A particle in a polyiamond of 44 triangles

·· ·· ·· ·· ▼A ▲B ·· ·· ·· ·· ·· ·· ··
·· ·· ▲C ▼D ▲E ▼F ▲G ▼H ·· ·· ▲I ·· ··
▼J ▲K ▼L ▲M ▼N ▲O ▼P ▲Q ▼R ▲S ▼T ▲U ▼V
▲W ▼X ▲Y ▼Z ▲a ▼b ▲c ▼d ▲e ▼f ▲g ▼h ··
·· ▲i ▼j ▲k ▼l ▲m ▼n ▲o ·· ·· ·· ·· ··
·· ·· ▲p ▼q ▲r ·· ·· ·· ·· ·· ·· ·· ··

These equilateral triangles of side 1 are joined along their common edges. Bound the lowest eigenvalue λ₁ of the continuum −∇² with hard walls. Where is the particle?

Bounds are rounded outwards (lower ones down, upper ones up), and the tabulated levels μ are rounded down. Gaps come from the printed bounds.

The area is 11√3, so Faber–Krahn gives λ₁ ≥ 0.9535. Along the three lattice directions, chord lengths ℓ are at most (7, 5, 4) in M, N, O and P; (6, 5, 4) in Y, Z, a and b; (5, 4, 4) in j, k and l. Each chord costs at least π²/ℓ², |∇ψ|² is 2/3 of the three squared derivatives' sum, and no triangle, listed or not, has a smaller Σ1/ℓ² than the first, so λ₁ ≥ (2π²/3)(1/49 + 1/25 + 1/16) ≥ 0.8087.

Crouzeix–Raviart functions are linear on each triangle and match only at edge midpoints. Their lowest level μ obeys μu = 16u − 4s, where s sums u over the other edges of an edge's two triangles. By Collatz–Wielandt, the largest s/u for any positive u on the 52 inner edges bounds μ from below:

edge | u | s | s/u ≤
AB | 7 | 25 | 3.572
BF | 25 | 7 + 45 + 40 = 92 | 3.680
CD | 19 | 33 + 35 = 68 | 3.579
CL | 33 | 19 + 41 + 62 = 122 | 3.697
DE | 35 | 19 + 45 + 64 = 128 | 3.658
EF | 45 | 25 + 35 + 64 + 40 = 164 | 3.645
EN | 64 | 35 + 45 + 77 + 80 = 237 | 3.704
FG | 40 | 25 + 45 + 25 + 52 = 147 | 3.675
GH | 25 | 40 + 52 = 92 | 3.680
GP | 52 | 40 + 25 + 73 + 55 = 193 | 3.712
IT | 6 | 12 + 7 = 19 | 3.167
JK | 21 | 41 + 36 = 77 | 3.667
KL | 41 | 33 + 21 + 36 + 62 = 152 | 3.708
KX | 36 | 21 + 41 + 23 + 48 = 133 | 3.695
LM | 62 | 33 + 41 + 77 + 78 = 229 | 3.694
MN | 77 | 64 + 62 + 78 + 80 = 284 | 3.689
MZ | 78 | 62 + 77 + 69 + 80 = 288 | 3.693
NO | 80 | 64 + 77 + 73 + 83 = 297 | 3.713
OP | 73 | 52 + 80 + 83 + 55 = 270 | 3.699
Ob | 83 | 80 + 73 + 82 + 72 = 307 | 3.699
PQ | 55 | 52 + 73 + 32 + 47 = 204 | 3.710
QR | 32 | 55 + 47 + 16 = 118 | 3.688
Qd | 47 | 55 + 32 + 54 + 32 = 173 | 3.681
RS | 16 | 32 + 12 + 15 = 59 | 3.688
ST | 12 | 6 + 16 + 15 + 7 = 44 | 3.667
Sf | 15 | 16 + 12 + 16 + 10 = 54 | 3.600
TU | 7 | 6 + 12 + 3 + 4 = 25 | 3.572
UV | 3 | 7 + 4 = 11 | 3.667
Uh | 4 | 7 + 3 + 4 = 14 | 3.500
WX | 23 | 36 + 48 = 84 | 3.653
XY | 48 | 36 + 23 + 69 + 50 = 178 | 3.709
YZ | 69 | 78 + 48 + 50 + 80 = 256 | 3.711
Yj | 50 | 48 + 69 + 25 + 42 = 184 | 3.680
Za | 80 | 78 + 69 + 82 + 68 = 297 | 3.713
ab | 82 | 83 + 80 + 68 + 72 = 303 | 3.696
al | 68 | 80 + 82 + 49 + 40 = 251 | 3.692
bc | 72 | 83 + 82 + 54 + 48 = 267 | 3.709
cd | 54 | 47 + 72 + 48 + 32 = 199 | 3.686
cn | 48 | 72 + 54 + 30 + 22 = 178 | 3.709
de | 32 | 47 + 54 + 16 = 117 | 3.657
ef | 16 | 15 + 32 + 10 = 57 | 3.563
fg | 10 | 15 + 16 + 4 = 35 | 3.500
gh | 4 | 4 + 10 = 14 | 3.500
ij | 25 | 50 + 42 = 92 | 3.680
jk | 42 | 50 + 25 + 49 + 31 = 155 | 3.691
kl | 49 | 68 + 42 + 31 + 40 = 181 | 3.694
kq | 31 | 42 + 49 + 12 + 12 = 115 | 3.710
lm | 40 | 68 + 49 + 30 = 147 | 3.675
mn | 30 | 48 + 40 + 22 = 110 | 3.667
no | 22 | 48 + 30 = 78 | 3.546
pq | 12 | 31 + 12 = 43 | 3.584
qr | 12 | 31 + 12 = 43 | 3.584

So μ ≥ 16 − 4×297/80 = 23/20, from NO and Za. Liu's bound 1/λ₁ ≤ 1/μ + (0.1893h)² allows for what such functions miss on triangles of side h. With h = 1 it gives λ₁ ≥ 1.104. From above, take a continuous piecewise linear ψ with these values on the lattice with h = 1/2, where dots lie on the wall:

                 ·   ·   ·
                   ·   1   ·
             ·   ·   ·   3   ·   ·   ·       ·
           ·   5   7   8   7   3   ·       ·   ·
 ·   ·   ·   7  12  14  13   9   ·   ·   ·   0   ·   ·   ·
   ·   3   8  14  18  18  15   9   5   2   1   1   0   ·
     ·   6  13  18  20  19  14   9   5   2   1   0   ·
   ·   3   8  14  18  18  15   9   5   2   1   1   ·
 ·   ·   ·   8  13  14  13   8   ·   ·   ·   ·   ·
       ·   3   6   8   8   6   3   ·
     ·   ·   ·   3   ·   ·   ·   ·   ·
           ·   1   1   ·
         ·   ·   ·   ·   ·

With Σψ² = 5841 and Σψψ′ = 15805 over neighbouring pairs, λ₁ ≤ 32(17523 − 15805)/(17523 + 15805) ≤ 1.650. On finer meshes, the same two methods give:

h | edges | μ | lower | upper | gap/upper | time
1/2 | 236 | 1.384 | 1.367 | 1.635 | 16% | 20 ms
1/4 | 1000 | 1.4489 | 1.444 | 1.547 | 6.7% | 30 ms
1/8 | 4112 | 1.4754 | 1.474 | 1.516 | 2.8% | 90 ms
1/16 | 16672 | 1.4864 | 1.486 | 1.503 | 1.1% | 1.1 s (also bounding λ₂ to λ₅)

Given λ₂ ≥ 3.3 from the last mesh, Lehmann–Goerisch with 4489 quartic functions narrows this to 1.494507 ≤ λ₁ ≤ 1.494579.

From the largest down, the probabilities in the best trial state, and in brackets those of the Crouzeix–Raviart eigenvector at h = 1 (both uncertified), are O 10.0% (8.8%), b 10.0% (8.8%), a 9.5% (8.4%), Z 9.3% (8.2%), N 9.1% (7.7%), M 8.8% (7.5%), P 4.7% (5.1%), c 4.5% (4.8%), Y 4.0% (4.5%), l 3.8% (4.0%), E 3.5% (3.3%), L 3.3% (3.1%) and the other 32 together 19.5% (25.8%).